The best order of 9 unequal ions on a ring

9 classical particles move on a circle of radius 1: 5 of kind A (charge q = 1), 3 of kind B (charge q = 2) and 1 of kind C (charge q = 4). A pair at chord distance r adds qq′/r. Find the order in the ground state, and enclose its energy E₀.

Bounds, including the cost of other orders, are rounded outwards (lower ones down, upper ones up), and the closest rival's energy down and its slack up. Percentages come from the printed bounds.

Clusters first. Each pair is best off diametrically opposite, which gives AA 10 × 0.5, AB 15 × 1, AC 5 × 2, BB 3 × 2, BC 3 × 4. So E₀ ≥ 48. The sum of a triple's three such pair energies has the minimum (certified as below) AAA 1.732 (×10), AAB 2.859 (×30), AAC 5.032 (×10), ABB 4.569 (×15), ABC 7.859 (×15), BBB 6.928 (×1), BBC 11.437 (×3). Each pair lies in 7 triples, and dividing the total by 7 gives E₀ ≥ 54.43. The 126 clusters of 4, divided by 21, give 59.54. The 126 clusters of 5, divided by 35, give 63.84.

In a fixed cyclic order a pair's angle θ stays between 0 and 2π, and with r = 2 sin(θ/2) its energy has a second derivative of at least (1/8)qq′. Under shifts δ with Σqδ = 0, the pairs' Taylor terms ½ × (1/8)qq′(δ − δ′)² add up to (15/16)Σqδ², as Σq = 15. So trial angles with net torques G (per radian) bound their whole order by E ≥ E_trial − Σ (4/15)G²/q. Take AABABABAC at 0, 30.1, 67.6, 105.3, 142.9, 180.7, 218.6, 257.6, 309.2 degrees. For each later particle, a row gives the distance, the pair energy and the torque on that particle, each calculated from the angles.
A₁ | 0.519, 1.92558, 3.581 | 1.113, 1.79761, 1.343 | 1.59, 0.62897, 0.24 | 1.896, 1.0548, 0.177 | 2, 0.50001, −0.002 | 1.888, 1.05955, −0.186 | 1.559, 0.64157, −0.258 | 0.858, 4.66271, −4.91
A₂ | 0.643, 3.11101, 4.582 | 1.22, 0.81948, 0.532 | 1.666, 1.20059, 0.399 | 1.935, 0.51692, 0.068 | 1.995, 1.00276, −0.037 | 1.831, 0.54626, −0.12 | 1.298, 3.08269, −1.808
B₃ | 0.646, 3.0951, 4.533 | 1.222, 3.2742, 2.122 | 1.669, 1.19851, 0.396 | 1.936, 2.0658, 0.267 | 1.992, 1.00382, −0.044 | 1.718, 4.65679, −1.388
A₄ | 0.645, 3.10303, 4.558 | 1.223, 0.81763, 0.529 | 1.671, 1.19713, 0.394 | 1.942, 0.51497, 0.063 | 1.957, 2.0443, −0.216
B₅ | 0.648, 3.08721, 4.508 | 1.227, 3.25947, 2.097 | 1.684, 1.18767, 0.381 | 1.986, 4.02876, 0.242
A₆ | 0.649, 3.07936, 4.484 | 1.244, 0.80408, 0.506 | 1.801, 2.2205, 0.536
B₇ | 0.668, 2.99574, 4.23 | 1.422, 5.62747, 2.784
A₈ | 0.87, 4.59526, 4.753
particle | G | slack
A₁ | 0.015 | 6.0×10⁻⁵
A₂ | −0.035 | 0.00033
B₃ | 0.039 | 0.00020
A₄ | −0.023 | 0.00014
B₅ | 0.028 | 0.00010
A₆ | −0.027 | 0.00019
B₇ | 0.005 | 3.3×10⁻⁶
A₈ | 0.005 | 6.7×10⁻⁶
C₉ | −0.007 | 3.3×10⁻⁶
The rows' pair energies sum to 12.2708 + 10.27971 + 15.29422 + 7.67706 + 11.56311 + 6.10394 + 8.62321 + 4.59526. The minimum for AABABABAC is therefore in [76.4062, 76.4074].

trial for AABABABAC | lower | upper | gap/E₀
equal spacing | 64 | 78 | 18%
equilibrium rounded to 5° | 74.8 | 76.5 | 2.2%
equilibrium rounded to 1° | 76.363 | 76.411 | 0.063%
equilibrium rounded to 0.1° | 76.4062 | 76.4074 | 0.0016%
Measured from the final upper bound, the cluster bounds leave 37%, 29%, 22% and 16%.

The closest rival, AABABBAAC, taken at 0, 30, 67.6, 105.4, 143.3, 190.4, 228.3, 258.4, 309.2, has the torques −0.02, 0.014, 0.023, −0.016, −0.026, 0.029, −0.019, 0.001, 0.015, so it can't go below its energy less its slack, 76.4189 − 0.0007 = 76.4182. Certifying all 28 orders (up to rotation and reflection) at their equilibria, in interval arithmetic, took 0.1 s. The table has the lowest 14 and the highest two.
rank | order | spacings, each to the nearest degree | E, at least
1 | AABABABAC | 30, 38, 38, 38, 38, 38, 39, 52, 51 | 76.40726
2 | AABABBAAC | 30, 38, 38, 38, 47, 38, 30, 51, 51 | 76.4188
3 | AABABACAB | 29, 37, 38, 38, 39, 52, 52, 39, 37 | 76.4348
4 | AABACAABB | 29, 37, 39, 52, 51, 30, 38, 47, 37 | 76.4441
5 | AAABBABAC | 30, 29, 37, 47, 38, 38, 39, 52, 51 | 76.4448
6 | AABAABBAC | 30, 37, 37, 29, 37, 47, 39, 52, 51 | 76.4528
7 | AAABABBAC | 30, 29, 37, 38, 38, 48, 39, 52, 51 | 76.4535
8 | AAABBBAAC | 30, 29, 37, 47, 47, 38, 30, 51, 50 | 76.4606
9 | AAABACABB | 29, 29, 37, 39, 52, 52, 39, 47, 37 | 76.4904
10 | AAAABBBAC | 29, 28, 29, 37, 47, 48, 39, 52, 50 | 76.508
11 | AABABAABC | 30, 38, 38, 38, 37, 29, 38, 62, 51 | 76.512
12 | AAABABABC | 30, 29, 37, 38, 38, 38, 39, 62, 51 | 76.520
13 | AABAABABC | 30, 37, 37, 29, 37, 38, 39, 62, 51 | 76.521
14 | AABAABACB | 29, 37, 37, 29, 37, 39, 52, 62, 38 | 76.542
27 | AAAABABCB | 29, 28, 28, 37, 38, 38, 62, 62, 38 | 76.684
28 | AAAAABBCB | 28, 28, 28, 28, 37, 48, 63, 62, 38 | 76.759
The first equilibrium's energy is at most 76.40727. So 76.40726 ≤ E₀ ≤ 76.40727, and the ground state is AABABABAC. Any inequivalent order costs at least 0.011 more, about 0.014% of E₀.